Grand potential of free fermions on the bilayer triangular lattice with two types of bond at T = 1

The infinite bilayer triangular lattice has sites A and B in each cell (r₁,r₂). With a bare letter meaning cell 0, the bonds of type 1 are the translates of A–A(1,0), A–A(0,1), A–A(1,−1) and A–B; those of type 2 are the translates of B–B(1,0), B–B(0,1) and B–B(1,−1). Spinless fermions hop with the one-particle matrix h, whose elements are −2 on type 1 and −1 on type 2, at zero chemical potential. With Boltzmann's constant 1, bound W = −T ln 2 − Ω, where Ω is the grand potential per site.

Bounds are rounded outwards (lower ones down, upper ones up), and the gaps between them come from the printed numbers.

Over h's eigenvalues ε, Ω = ⟨ε⟩/2 − T⟨ln 2cosh(ε/2T)⟩. So W is the mean of g(x) = ln cosh((1/2)√x) over the spectrum of x = h². As a sum of T ln(1 + x/ν²) over Matsubara frequencies ν, g has derivatives of alternating sign. The absolute entries of h map the site weights (2, 1) to (26, 10), at most 13 times as much, so x ≤ 169.

Summing the squares in a row of hᵏ gives the diagonal of h²ᵏ.
At A, h²: 7×2² = 28; h⁴: 28² + 12×8² + 6×6² + 6×4² = 1864; h⁶: 6×140² + 96² + 92² + 12×48² + 12×28² + 12×24² + 6×14² + 6×8² = 180808; h⁸: 1864² + 6×1096² + 6×904² + 6×612² + 6×498² + 360² + 12×256² + 6×192² + 12×180² + 6×96² + 12×90² + 12×64² + 6×30² + 6×16² = 21054976.
At B, h²: 2² + 6×1² = 10; h⁴: 10² + 6×6² + 12×2² + 6×1² = 370; h⁶: 92² + 6×31² + 12×28² + 6×14² + 12² + 12×6² + 12×3² + 6×1² = 25504; h⁸: 6×498² + 370² + 360² + 12×180² + 6×148² + 6×136² + 12×90² + 6×78² + 6×30² + 12×16² + 6×12² + 6×6² + 12×4² + 6×1² = 2529178.

For k = 0, 1, …, the moments mₖ = ⟨xᵏ⟩ begin 1, 19, 1117, 103156, 11792077, 1486405114, 196984007320, 26903998359040. The means of (169 − x)xᵏ begin 150, 2094, 85617, 5641287, 506455899, 54218456946.

A Gauss, Radau or Lobatto rule replaces the spectrum by a few weighted nodes with the same moments up to order K, fixing none, one or both ends of x's range as nodes. The others are the roots of a polynomial that is orthogonal under the weight which vanishes at those ends. The rule integrates a Hermite interpolant of g, whose remainder has one sign, so rules with a node at 0 give lower bounds and the others upper bounds.
K = 1: Lobatto gives (150/169) g(0) + (19/169) g(169), so W ≥ 0.652.
   Gauss gives g(19), so W ≤ 1.500.
K = 2: Radau gives (756/1117) g(0) + (361/1117) g(1117/19), so W ≥ 1.015.
   Radau gives (625/646) g(349/25) + (21/646) g(169) ≈ 1.160 + 0.189, so W ≤ 1.349.
K = 3: Lobatto gives 0.5845 g(0) + 0.39976 g(40.887) + 0.01571 g(169) ≈ 0 + 1.0017 + 0.0912, so W ≥ 1.092.
   Gauss, from the roots of 252x² − 27311x + 237425, gives 0.8940 g(9.532) + 0.10601 g(98.845) ≈ 0.800 + 0.454, so W ≤ 1.254.
K = 4: Radau, from the roots of 237425x² − 36274737x + 843529891, gives 0.49733 g(0) + 0.45435 g(28.61) + 0.048321 g(124.2) ≈ 0 + 0.902 + 0.236, so W ≥ 1.138.
   Radau, from the roots of 939746x² − 74101228x + 498064921, gives 0.8335 g(7.420) + 0.1571 g(71.43) + 0.009439 g(169) ≈ 0.6104 + 0.5550 + 0.0548, so W ≤ 1.221.

Gaps are relative to the last row's midpoint, W ≈ 1.17, and some odd K are skipped.
K | W ≥ | W ≤ | gap/W
5 | 1.149 | 1.191 | 3.6%
6 | 1.159 | 1.182 | 2.0%
7 | 1.163 | 1.176 | 1.1%
8 | 1.1665 | 1.1732 | 0.57%
10 | 1.1687 | 1.1708 | 0.18%
12 | 1.16941 | 1.17008 | 0.057%
14 | 1.16963 | 1.16986 | 0.020%
16 | 1.169706 | 1.169778 | 0.0062%
18 | 1.169729 | 1.169754 | 0.0021%
20 | 1.1697372 | 1.1697455 | 0.00071%
These rules and 20 exact moments took 0.2 s. The high-temperature series begins with about 2.3750 − 5.8177 + 35.818 − 310.74 ≈ −278.4, with growing terms. Over a range of T, K = 8 gives:
T | W ≥ | W ≤
4 | 0.526066 | 0.526067
2 | 0.85214 | 0.85227
1 | 1.1665 | 1.1732
1/2 | 1.376 | 1.421
1/4 | 1.486 | 1.582

Now reverse the hopping's sign on the B–B(1,0) and B–B(1,−1) bonds.
At A, h²: 7×2² = 28; h⁴: 28² + 12×8² + 2×6² + 6×4² + 4×2² = 1736; h⁶: 2×140² + 4×132² + 96² + 60² + 12×48² + 12×24² + 2×14² + 12×12² + 6×8² + 4×6² = 158920.
At B, h²: 2² + 6×1² = 10; h⁴: 10² + 2×6² + 16×2² + 6×1² = 242; h⁶: 60² + 2×31² + 4×15² + 2×14² + 13×12² + 16×6² + 12×3² + 6×1² = 9376.
The moments become 1, 19, 989, 84148, 9079501, 1086565434, …, first differing at m₂. With the same K for both models, it takes K = 5 to prove that this lowers Ω, by W ≥ 1.201 against the old bound, W ≤ 1.191.